Testing seven moments of one boson mode

The a are boson annihilation operators. Does any state have these means?
  (a) ⟨a⟩ = 0.8, ⟨a²⟩ = 0.6, ⟨a³⟩ = 0.1, ⟨a†a⟩ = 0.8, ⟨a†a²⟩ = 0.3, ⟨a†a³⟩ = 0.4, ⟨a†²a²⟩ = 0.4
  (b) ⟨a⟩ = 0.8, ⟨a²⟩ = 0.4, ⟨a³⟩ = 0, ⟨a†a⟩ = 0.8, ⟨a†a²⟩ = 0.4, ⟨a†a³⟩ = 0, ⟨a†²a²⟩ = 0.4
  (c) ⟨a⟩ = 0.85, ⟨a²⟩ = 0.5, ⟨a³⟩ = −0.1, ⟨a†a⟩ = 0.75, ⟨a†a²⟩ = 0.6, ⟨a†a³⟩ = −0.3, ⟨a†²a²⟩ = 0.2
  (d) ⟨a⟩ = 0.4, ⟨a²⟩ = −0.5, ⟨a³⟩ = 0.2, ⟨a†a⟩ = 1.9, ⟨a†a²⟩ = 0.2, ⟨a†a³⟩ = −0.1, ⟨a†²a²⟩ = 1.8

(a) For A = x₁ + x₂·a + x₃·a†² + x₄·a†a with real x, every state has ⟨A†A⟩ = xᵀMx ≥ 0. Here Mᵢⱼ is the real part of ⟨Oᵢ†Oⱼ⟩, for the operators O in A. The given means are real, so the adjoint of each operator has the same mean:
  M₁₁ = 1; M₁₂ = ⟨a⟩; M₁₃ = ⟨a²⟩; M₁₄ = ⟨a†a⟩
  M₂₂ = ⟨a†a⟩; M₂₃ = ⟨a³⟩; M₂₄ = ⟨a†a²⟩
  M₃₃ = 2 + 4⟨a†a⟩ + ⟨a†²a²⟩; M₃₄ = 2⟨a²⟩ + ⟨a†a³⟩
  M₄₄ = ⟨a†a⟩ + ⟨a†²a²⟩
With the given numbers, M = [[1, 0.8, 0.6, 0.8], [0.8, 0.8, 0.1, 0.3], [0.6, 0.1, 5.6, 1.6], [0.8, 0.3, 1.6, 1.2]]. No principal 2 × 2 minor is negative. Completing squares,
  10xᵀMx = (2/5)(5x₁ + 4x₂ + 3x₃ + 4x₄)² + (1/40)(8x₂ − 19x₃ − 17x₄)² + (1/2776)(347x₃ + 25x₄)² − (642/347)x₄².

The squared forms are independent, so a negative coefficient makes xᵀMx negative for some x, and no state has these means. For example, A = 4 − 3a − 2a†a demands 16 − 24⟨a⟩ − 3⟨a†a⟩ + 12⟨a†a²⟩ + 4⟨a†²a²⟩ ≥ 0, but 16 − 24·0.8 − 3·0.8 + 12·0.3 + 4·0.4 = −0.4.

(b) With the given numbers, M = [[1, 0.8, 0.4, 0.8], [0.8, 0.8, 0, 0.4], [0.4, 0, 5.6, 0.8], [0.8, 0.4, 0.8, 1.2]]. Completing squares,
  5xᵀMx = (2x₁ + 2x₂ + x₄)² + (x₁ + 2x₃ + 2x₄)² + 24x₃² + x₄².

No square has a negative coefficient, which proves nothing by itself. But the means are those of (2 + 2a† + a†²)|0⟩, of squared norm 10.

(c) With the given numbers, M = [[1, 0.85, 0.5, 0.75], [0.85, 0.75, −0.1, 0.6], [0.5, −0.1, 5.2, 0.7], [0.75, 0.6, 0.7, 0.95]]. Completing squares,
  20xᵀMx = (1/15)(17x₁ + 15x₂ − 2x₃ + 12x₄)² + (1/165)(11x₁ + 184x₃ + 21x₄)² + (2/407)(−43x₃ + 37x₄)² − (4090/37)x₃².

No state has these means: A = 6 − 6a − a†² demands 38 − 72⟨a⟩ − 12⟨a²⟩ + 40⟨a†a⟩ + 12⟨a³⟩ + ⟨a†²a²⟩ ≥ 0, but 38 − 72·0.85 − 12·0.5 + 40·0.75 + 12·(−0.1) + 0.2 = −0.2.

(d) With the given numbers, M = [[1, 0.4, −0.5, 1.9], [0.4, 1.9, 0.2, 0.2], [−0.5, 0.2, 11.4, −1.1], [1.9, 0.2, −1.1, 3.7]]. Completing squares,
  10xᵀMx = (1/10)(10x₁ + 4x₂ − 5x₃ + 19x₄)² + (1/90)(−56x₂ − 15x₃ + 9x₄)² + (1/981)(−16x₂ + 327x₃)² − (17369/981)x₂².

No state has these means: A = 4 − a − 2a†a demands 16 − 8⟨a⟩ − 11⟨a†a⟩ + 4⟨a†a²⟩ + 4⟨a†²a²⟩ ≥ 0, but 16 − 8·0.4 − 11·1.9 + 4·0.2 + 4·1.8 = −0.1.